Two-sided bounds for a Dirac particle in the tanh-regularized Coulomb potential

In the continuum in two dimensions (ħ = c = 1, unit mass), the radial Dirac equations are G′ + κG/r = (1 + E − V)F and F′ − κF/r = (1 − E + V)G, with V = −1.5 tanh(r)/r. Bound the lowest level above −1 for κ = −1/2, κ = −3/2 and κ = 1/2. Errors are relative to the binding energy 1 − E.

Bounds are rounded outwards (lower ones down, upper ones up). Errors come from the printed numbers.

Eliminating F shows that Q = ∫[(G′ + κG/r)²/(1 + E − V) + (1 − E + V)G²] dr vanishes on an eigenfunction. Its denominator is positive for E > −1, as V ≤ 0. Completing the square with any guess y(r) for −F/G gives Q ≥ ∫(1 + y²)(L − E)G² dr, where L = V + (1 − y² + y′ − 2κy/r)/(1 + y²). So E ≥ inf L. Since Q falls as E rises, any G with Q < 0 at a trial energy under 1 puts a level below it (Talman's minimax). Averages are taken in G². From a simple start, and with coefficients from convex optimization, each step adds the term that does best and can be rounded and proved in interval arithmetic, with near ties going to the shorter formula. A few of the others, picked by rank, are compared with it, using unrounded and uncertified optima. The tables give L at a few radii, the lower bound's error, and the time to round and prove it. Errors are measured from the middle of a validated node count's interval.

Take κ = −1/2.
1. With y = 0.3, L = V + (0.91 + 0.3/r)/1.09 ≥ −0.069, tightest at r ≈ 0.74.
2. Adding r/√(4 + r²) removes 99% of the error. That gain would be 92% as large with r e^(−0.2r) and 43% with 1/(5 + r). With y = 0.0008 + 0.686r/√(4 + r²), y′ + y/r = 0.0008/r + 0.686(8 + r²)/(4 + r²)^(3/2) and L ≥ 0.189, tightest at r ≈ 0.39 and 1.7.
3. Adding e^(−0.5r) removes 41% of the error. That gain would be 79% as large with r e^(−0.2r) and 18% with r/(0.2 + r). With y = 0.07 + 0.6269r/√(4 + r²) − 0.07e^(−0.5r), y′ + y/r = 0.07/r + 0.6269(8 + r²)/(4 + r²)^(3/2) + 0.035(r − 2)e^(−0.5r)/r and L ≥ 0.18962, tightest at r ≈ 0.66 and 1.8.
A node count gives 0.1905134 < E < 0.1905135.
step | L(0.1) | L(0.53) | L(1.1) | L(2.1) | L(4) | error | time
1 | 2.092 | −0.020 | −0.007 | 0.273 | 0.529 | 32% | 10 ms
2 | 0.1940 | 0.1893 | 0.1899 | 0.1900 | 0.2110 | 0.19% | 0.1 s
3 | 0.19451 | 0.18978 | 0.18997 | 0.18995 | 0.2040 | 0.11% | 0.3 s
G = √r e^(−0.74r) has ⟨V⟩ ≈ −1.03474 and ⟨0.74²/(1.215 − V)⟩ ≈ 0.24894, whose sum is below −0.785, so E ≤ 0.215 (3.0%). G = √r e^(−1.1√(r² + 1.44)) has ⟨V⟩ ≈ −1.06825010 and ⟨(1.1r/√(1.44 + r²))²/(1.190605 − V)⟩ ≈ 0.25885483, whose sum is below −0.809395, so E ≤ 0.190605 (0.011%). The Schrödinger equation gives about 0.19637, rest mass included, which these bounds exclude even without the node count.

Take κ = −3/2.
1. With y = 0.4, L = V + (0.84 + 1.2/r)/1.16 ≥ 0.506, tightest at r ≈ 1.6.
2. Adding r/√(4 + r²) removes 93% of the error. That gain would be 86% as large with r e^(−0.2r). With y = 0.06 + 0.43r/√(4 + r²), y′ + 3y/r = 0.18/r + 0.43(16 + 3r²)/(4 + r²)^(3/2) and L ≥ 0.5879, tightest at r ≈ 1.3 and 5.6.
3. Adding r e^(−r) removes 82% of the error. That gain would be 91% as large with r/(4 + r²). The constant drops out. With y = 0.486r/√(4 + r²) + 0.063r e^(−r), y′ + 3y/r = 0.486(16 + 3r²)/(4 + r²)^(3/2) + 0.063(4 − r)e^(−r) and L ≥ 0.5931, tightest at r ≈ 1.3 and 3.8.
A node count gives 0.594269 < E < 0.594270.
step | L(0.6) | L(1.3) | L(2.3) | L(3.6) | L(6) | error | time
1 | 1.106 | 0.526 | 0.535 | 0.595 | 0.647 | 22% | 20 ms
2 | 0.6628 | 0.5880 | 0.5931 | 0.5906 | 0.5883 | 1.6% | 0.1 s
3 | 0.6107 | 0.5931 | 0.5939 | 0.5932 | 0.5943 | 0.29% | 0.2 s
G = r^(3/2) e^(−0.8r) has ⟨V⟩ ≈ −0.686711 and ⟨0.8²/(1.5975 − V)⟩ ≈ 0.284178, whose sum is below −0.4025, so E ≤ 0.5975 (0.80%). G = r^(3/2) e^(−0.884√(r² + 0.64)) has ⟨V⟩ ≈ −0.7002237 and ⟨(0.884r/√(0.64 + r²))²/(1.59442 − V)⟩ ≈ 0.2946336, whose sum is below −0.40558, so E ≤ 0.59442 (0.037%).

Take κ = 1/2.
1. With y = −0.68/r + 0.3, y′ − y/r = 1.36/r² − 0.3/r and L ≥ 0.441, tightest at r ≈ 0 and 1.6.
2. Adding r/√(4 + r²) removes 95% of the error. That gain would be 98% as large with r e^(−0.2r). With y = −0.65/r − 0.022 + 0.44r/√(4 + r²), y′ − y/r = 1.3/r² + 0.022/r − 0.44r²/(4 + r²)^(3/2) and L ≥ 0.5321, tightest at r ≈ 0.59 and 2.2.
3. Adding r/(2 + r) removes 93% of the error. That gain would be 99% as large with e^(−0.2r). With y = −0.649/r − 0.042 + 0.225r/√(4 + r²) + 0.34945r/(2 + r), y′ − y/r = 1.298/r² + 0.042/r − 0.225r²/(4 + r²)^(3/2) − 0.34945r/(2 + r)² and L ≥ 0.53649, tightest at r ≈ 1.5 and 3.2.
A node count gives 0.536817 < E < 0.536818.
step | L(0.3) | L(1) | L(1.9) | L(3.2) | L(5) | error | time
1 | 0.853 | 0.531 | 0.457 | 0.556 | 0.642 | 21% | 0.1 s
2 | 0.5410 | 0.5355 | 0.5326 | 0.5388 | 0.5634 | 1.0% | 0.2 s
3 | 0.53900 | 0.53694 | 0.53659 | 0.53650 | 0.53761 | 0.071% | 0.4 s
G = r^(3/2) e^(−0.88r) has ⟨V⟩ ≈ −0.735822 and ⟨(2/r − 0.88)²/(1.5413 − V)⟩ ≈ 0.277105, whose sum is below −0.4587, so E ≤ 0.5413 (0.97%). G = r^(3/2) e^(−0.977√(r² + 0.64)) has ⟨V⟩ ≈ −0.7467881 and ⟨(2/r − 0.977r/√(0.64 + r²))²/(1.53702 − V)⟩ ≈ 0.2838046, whose sum is below −0.46298, so E ≤ 0.53702 (0.044%).

Without the node counts, the best bounds above put E(−3/2) − E(−1/2) between 0.4024 and 0.4048, and E(1/2) − E(−3/2) between −0.0580 and −0.0560, which fixes the sign of this spin–orbit splitting.